How low can the energy of GaAs go?

64 nonrelativistic electrons move in the continuum among 2 fixed point nuclei: one of charge 33 and one of charge 31. All Coulomb terms are included. E is the infimum of the ground-state energy, in hartrees, over all positions of the nuclei at which balls around them don't overlap, of radius 1.4 bohr for As and 1.4 bohr for Ga. Bound it by hand.

Final and intermediate bounds are rounded outwards (lower ones down, upper ones up) unless marked ≈, with the constant K rounded down. Gaps come from the printed bounds.

1. The united atom. Drop every repulsion, and give a nucleus of charge Z the share Z/64 of the kinetic energy. The Hamiltonian becomes an average of bare atoms of charge 64, whose shells fill as 2, 8, 18, 32, 4:
E ≥ −2048·(2 + 8/4 + 18/9 + 32/16 + 4/25) ≥ −16720.

2. The nearest nucleus. The potential is linear in each nuclear charge, so at worst each is 0 or 33. By Baxter's inequality the whole potential energy is at least −Σ 67/dᵢ, where dᵢ is electron i's distance from the nearest nucleus. The kinetic energy at density ρ is at least K∫ρ^(5/3) (Lieb–Thirring), with K = 2.23 (Frank, Hundertmark, Jex and Nam), and Kρ^(5/3) − Wρ ≥ −cW₊^(5/2) with c = 0.4(0.6/K)^(3/2). Here c ≤ 0.0559. For W = 67/d − 67/0.3, ∫W₊^(5/2) ≤ 2·(5π²/4)·67^(5/2)·√0.3 ≤ 496600, so
E ≥ −0.0559·496600 − 64·67/0.3 ≥ −42060.

3. Neutral balls. By Lieb and Oxford, Σ 1/rᵢⱼ averages at least the Hartree energy D less 1.68∫ρ^(4/3). Since 1.68ρ^(4/3) ≤ 0.12ρ^(5/3) + 0.84²ρ/0.12, that costs 0.84²·64/0.12 ≤ 376.4 and leaves K = 2.11, with c ≤ 0.0607. Replace D by its tangent at a set of spherical clouds, each of which screens one nucleus to W = Z(1 − r/R)²/r within a radius R that fits in its ball. By Newton's theorem the clouds' mutual energy cancels the nuclear repulsion. Each cloud's own energy is 2Z²/(3R), and ∫W^(5/2) = (2048π/693)Z^(5/2)√R.
As, with R = 0.55: 2·33²/(3·0.55) + 0.0607·(2048π/693)·33^(5/2)·√0.55 ≤ 3935
Ga, with R = 0.57: 2·31²/(3·0.57) + 0.0607·(2048π/693)·31^(5/2)·√0.57 ≤ 3401
So E ≥ −3935 − 3401 − 376.4 ≥ −7720.

4. Separate atoms as the trial state. For this bound, take the fillings 1s² 2p⁶ 2s² 3d¹⁰ 3s² 3p⁶ 4f⁵ and 1s² 2p⁶ 2s² 3d¹⁰ 3s² 3p⁶ 4f³, which needn't be the atom's own. Average over determinants and drop exchange. By Newton's theorem each pair repels by at most ⟨1/r⟩ of its later member, so each subshell sees a point charge Z* and can be hydrogenic. Within a nodeless one there is a further factor 1 − C(4n, 2n)/16ⁿ, at most 5/8 for 1s, 0.73 for 2p, 0.78 for 3d and 0.81 for 4f. Some combination of hydrogenic 2p and 3p is orthogonal to the 2p already chosen, and serves as 3p with energy at most −Z*²/18; likewise for 2s and 3s.
As 1s²: Z* = 33 − 5/16 = 32.6875, energy −2·32.6875²/2 ≤ −1068
As 2p⁶: Z* = 33 − 2 − 2.5·0.73 = 29.175, energy −6·29.175²/8 ≤ −638
As 2s²: Z* = 33 − 8 − 0.5 = 24.5, energy −2·24.5²/8 ≤ −150
As 3d¹⁰: Z* = 33 − 10 − 4.5·0.78 = 19.49, energy −10·19.49²/18 ≤ −211
As 3s²: Z* = 33 − 20 − 0.5 = 12.5, energy −2·12.5²/18 ≤ −17
As 3p⁶: Z* = 33 − 22 − 2.5 = 8.5, energy −6·8.5²/18 ≤ −24
As 4f⁵: Z* = 33 − 28 − 2·0.81 = 3.38, energy −5·3.38²/32 ≤ −1.7
Ga 1s²: Z* = 31 − 5/16 = 30.6875, energy −2·30.6875²/2 ≤ −941
Ga 2p⁶: Z* = 31 − 2 − 2.5·0.73 = 27.175, energy −6·27.175²/8 ≤ −553
Ga 2s²: Z* = 31 − 8 − 0.5 = 22.5, energy −2·22.5²/8 ≤ −126
Ga 3d¹⁰: Z* = 31 − 10 − 4.5·0.78 = 17.49, energy −10·17.49²/18 ≤ −169
Ga 3s²: Z* = 31 − 20 − 0.5 = 10.5, energy −2·10.5²/18 ≤ −12
Ga 3p⁶: Z* = 31 − 22 − 2.5 = 6.5, energy −6·6.5²/18 ≤ −14
Ga 4f³: Z* = 31 − 28 − 0.81 = 2.19, energy −3·2.19²/32 ≤ −0.44
Adding the atoms, E ≤ −2109.7 − 1815.44 ≤ −3920.

Result: −7720 ≤ E ≤ −3920. Relative to the trial state's total binding, 3920, the gaps are 327% (united atom), 973% (Baxter and Lieb–Thirring) and 96.9% (neutral balls). Step 1 isn't extensive: for 2 copies of GaAs the united atom gives −8192·(2 + 8/4 + 18/9 + 32/16 + 50/25 + 18/36) ≈ −86020, below step 2's −84120.